Is there a bond in the 3dπ state of NeH¹⁰⁺?

An electron in ℝ³ has H = −½Δ − 10/r_A − 1/r_B in atomic units, with A and B fixed R apart. In ξ = (r_A+r_B)/R and η = (r_B−r_A)/R, the level that becomes 3d in the united atom, 3dπ, has axial angular momentum m = 1, no node in ξ and one node in η. With its energy E(R), does W = E + 10/R have a well, or dip under its limit at infinite R?

Bounds are rounded outwards (lower ones down, upper ones up), with distances after "good to" rounded up. The percentage and the limit on t come from the printed numbers, and are rounded down.

2pπ and 3dπ never cross, so at large R they end at −25/2 (n = 2 on A) and −50/9 (n = 3 on A), 3dπ with parabolic numbers n₁ = 0, n₂ = 1. There W ≈ −50/9 + 9/R − 9/(20R²) + 9/(100R³) (uncertified), which repels at long range through the charges 1 and 9 of the fragments.

With E = −2p²/R², 2r_Ar_B(H−E) is the sum of X = −∂(ξ²−1)∂ + 1/(ξ²−1) + p²(ξ²−1) − 11Rξ on ξ > 1 and Y = −∂(1−η²)∂ + 1/(1−η²) + p²(1−η²) − 9Rη on |η| < 1. X's lowest eigenvalue α and Y's second β grow with p and cancel at the level, so 3dπ lies above a trial energy exactly when α + β > 0 there. On Laguerre and Legendre series, X and Y are diagonal plus a sum of squares. Dropping the squares beyond a cut gives exact floors under α and β, and zeroing the coefficients beyond it gives ceilings. At R = 18.4, cuts at N Laguerre and L Legendre terms give:
N | L | W ≥ | W ≤ | above −50/9?
2 | 13 | −9.032 | −4.229 | undecided
2 | 15 | −6.497 | −4.681 | undecided
2 | 17 | −5.774 | −4.933 | undecided
2 | 19 | −5.219 | −5.034 | yes
2 | 21 | −5.091 | −5.062 | yes
2 | 24 | −5.069 | −5.067 | yes

By the virial theorem the product RE falls as R grows, with slope −⟨−½Δ⟩. So a floor under E at R keeps W ≥ −50/9 inwards as far as (RE + 10)/(−50/9). From R = 20:
E(20) ≥ −5.61, so RW ≥ 20×(−5.61) + 10 = −102.2, good to 18.4.
E(18.4) ≥ −5.62, so RW ≥ 18.4×(−5.62) + 10 = −93.408, good to 16.9.
E(16.9) ≥ −5.62, so RW ≥ 16.9×(−5.62) + 10 = −84.978, good to 15.3.
E(15.3) ≥ −5.63, so RW ≥ 15.3×(−5.63) + 10 = −76.139, good to 13.8.
E(13.8) ≥ −5.64, so RW ≥ 13.8×(−5.64) + 10 = −67.832, good to 12.3.
E(12.3) ≥ −5.64, so RW ≥ 12.3×(−5.64) + 10 = −59.372, good to 10.7.
E(10.7) ≥ −5.66, so RW ≥ 10.7×(−5.66) + 10 = −50.562, good to 9.2.
E(9.2) ≥ −5.67, so RW ≥ 9.2×(−5.67) + 10 = −42.164, good to 7.6.
E(7.6) ≥ −5.7, so RW ≥ 7.6×(−5.7) + 10 = −33.32, good to 6.
E(6) ≥ −5.74, so RW ≥ 6×(−5.74) + 10 = −24.44, good to 4.4.
E(4.4) ≥ −5.81, so RW ≥ 4.4×(−5.81) + 10 = −15.564, good to 2.9.
E(2.9) ≥ −5.95, so RW ≥ 2.9×(−5.95) + 10 = −7.255, good to 1.4.
E(1.4) ≥ −6.37, so RW ≥ 1.4×(−6.37) + 10 = 1.082, which isn't negative.
These 13 steps (90 ms) prove W ≥ −50/9 for all R ≤ 20. They exclude neither a well above −50/9 nor one beyond 20. The 9/R alone would allow steps of 9/(50/9) ≈ 1.62; the first is 1.6, and the shortest but the last 1.5.

At R = 18.4, E ≤ −5.6112 lies at least 0.0556 under −50/9, which is at least 10.2% of the repulsion 10/18.4. Multiplying both charges by t and dividing R by t multiplies E by t² and the repulsion by t³, so 3dπ would dip under its limit for t < 0.102.